Weighted Anderson clusters for the spin-1 Heisenberg zigzag ladder with unequal legs

Each cell n ∈ ℤ has spins aₙ and bₙ of length 1 (ħ = 1), and

H = Σₙ [aₙ·bₙ + bₙ·aₙ₊₁ − 0.5 aₙ·aₙ₊₁ + 0.5 bₙ·bₙ₊₁].

Bound the ground-state energy per cell, e, by sharing each coupling among its copies in a finite cluster, equally and then optimally.

Gaps come from the printed, rounded bounds.

If the translates of K add up to H, then e is at least K's lowest level. All bounds are verified and rounded outwards. On the consecutive sites a₁, b₁, a₂, b₂ (written a₁…b₂), equal shares give

K = (1/2) (a₁·b₁ + a₂·b₂ + b₁·b₂) + b₁·a₂ − (1/2) a₁·a₂.

The sectors of K begin at −3 for total spin 0 (3 multiplets), −3.003 for 1 (6), −2.760 for 2 (6), −0.802 for 3 (3) and 2 for 4 (1). So e ≥ −3.003.

On a₁…a₃, equal shares give

K = (1/2) (a₁·b₁ + a₂·b₂ + b₁·a₂ + b₂·a₃ + b₁·b₂) − (1/4) (a₁·a₂ + a₂·a₃).

The lowest sectors of K begin at −2.633 for total spin 0 (6 multiplets), −3.0895 for 1 (15), −2.715 for 2 (15) and −1.725 for 3 (10). So e ≥ −3.090.

The lowest multiplet has ⟨a₁·b₁⟩ = −1.71 and ⟨a₂·b₂⟩ = −1.09; ⟨b₁·a₂⟩ = −1.09 and ⟨b₂·a₃⟩ = −1.71. To first order, moving part of a positive coupling to a copy with a higher mean raises the level. Optimizing and rounding gives

K = 0.1 a₁·b₁ + 0.9 a₂·b₂ + 0.9 b₁·a₂ + 0.1 b₂·a₃ − 0.25 a₁·a₂ − 0.25 a₂·a₃ + 0.5 b₁·b₂.

The lowest sectors of K begin at −2.663 for total spin 0, −2.876 for 1, −2.603 for 2 and −2.008 for 3. So e ≥ −2.876. This cluster's −2.875 in the table below uses the shares before rounding.

Matrix-product states of bond dimension χ give e ≤ −2.697 (χ = 2), −2.748 (χ = 4), −2.804 (χ = 8) and −2.805 (χ = 16 to 48). For 7 of the 12 clusters tried, picked by their results, the table has the lower bound with equal shares, that level's total spin, and the bound with optimized shares. A gap is the distance to −2.805 as a fraction of |e| ≈ 2.805.

cluster | spins | states | equal shares | total spin | gap | optimized | gap | time
a₁…b₂ | 4 | 81 | −3.003 | 1 | 7.1% | −3 | 7.0% | 0.01 s
a₁…a₃ | 5 | 243 | −3.090 | 1 | 10% | −2.875 | 2.5% | 0.03 s
a₁…b₃ | 6 | 729 | −2.926 | 0 | 4.3% | −2.874 | 2.5% | 0.1 s
a₁…a₄ | 7 | 2187 | −2.969 | 1 | 5.8% | −2.837 | 1.1% | 0.1 s
a₁…b₄ | 8 | 6561 | −2.887 | 0 | 2.9% | −2.837 | 1.1% | 2 s
a₁…a₅ | 9 | 19683 | −2.921 | 1 | 4.1% | −2.822 | 0.61% | 2 s
b₁…b₅ | 9 | 19683 | −2.833 | 1 | 1.0% | −2.823 | 0.64% | 2 s

So −2.822 ≤ e ≤ −2.805. The lower bound comes from the row a₁…a₅, whose shares are listed below. On a₁…a₄ optimizing gains 0.132. With the rest kept equal, reweighting aₙ·bₙ and bₙ·aₙ₊₁ alone recovers 99% of the unrounded gain; aₙ·aₙ₊₁ alone, 0.6%; bₙ·bₙ₊₁ alone, under 0.1% (separate gains need not add up).

On a₁…a₅, the rounded shares below, listed from left to right, prove e ≥ −2.822. At the optimum, some state of the lowest level gives all copies of a term one mean. The means are uncertified.

term | copies' means at equal shares | new shares | common mean at the optimum | trial state
aₙ·bₙ | −1.71, −1.46, −1.36, −1.15 | 0.02, 0.3, 0.43, 0.25 | −1.408 | −1.400
bₙ·aₙ₊₁ | −1.15, −1.36, −1.46, −1.71 | 0.25, 0.43, 0.3, 0.02 | −1.408 | −1.400
aₙ·aₙ₊₁ | 0.84, 0.77, 0.77, 0.84 | −0.08, −0.17, −0.17, −0.08 | 0.788 | 0.749
bₙ·bₙ₊₁ | 0.62, 0.67, 0.62 | 0.14, 0.22, 0.14 | 0.779 | 0.737

Periodic rings have the uncertified energies per cell −2.8725 for 3 cells (below [−2.822, −2.805]), −2.8353 for 4 (below) and −2.8205 for 5 (inside).

With coupling J on bₙ·bₙ₊₁, the cluster a₁…a₃ has these rounded best shares. The upper bounds use χ ≤ 16.

J | equal-share bound | shares of aₙ·bₙ | bₙ·aₙ₊₁ | aₙ·aₙ₊₁ | e ≥ | e ≤
0.25 | −3.199 | 0.25, 0.75 | 0.75, 0.25 | −0.25, −0.25 | −3.096 | −2.997
0.75 | −3.121 | 0.25, 0.75 | 0.75, 0.25 | −0.25, −0.25 | −2.815 | −2.633
1 | −3.347 | 0.25, 0.75 | 0.75, 0.25 | −0.25, −0.25 | −3.086 | −2.623
1.5 | −4.059 | 0.1, 0.9 | 0.9, 0.1 | −0.25, −0.25 | −3.623 | −2.995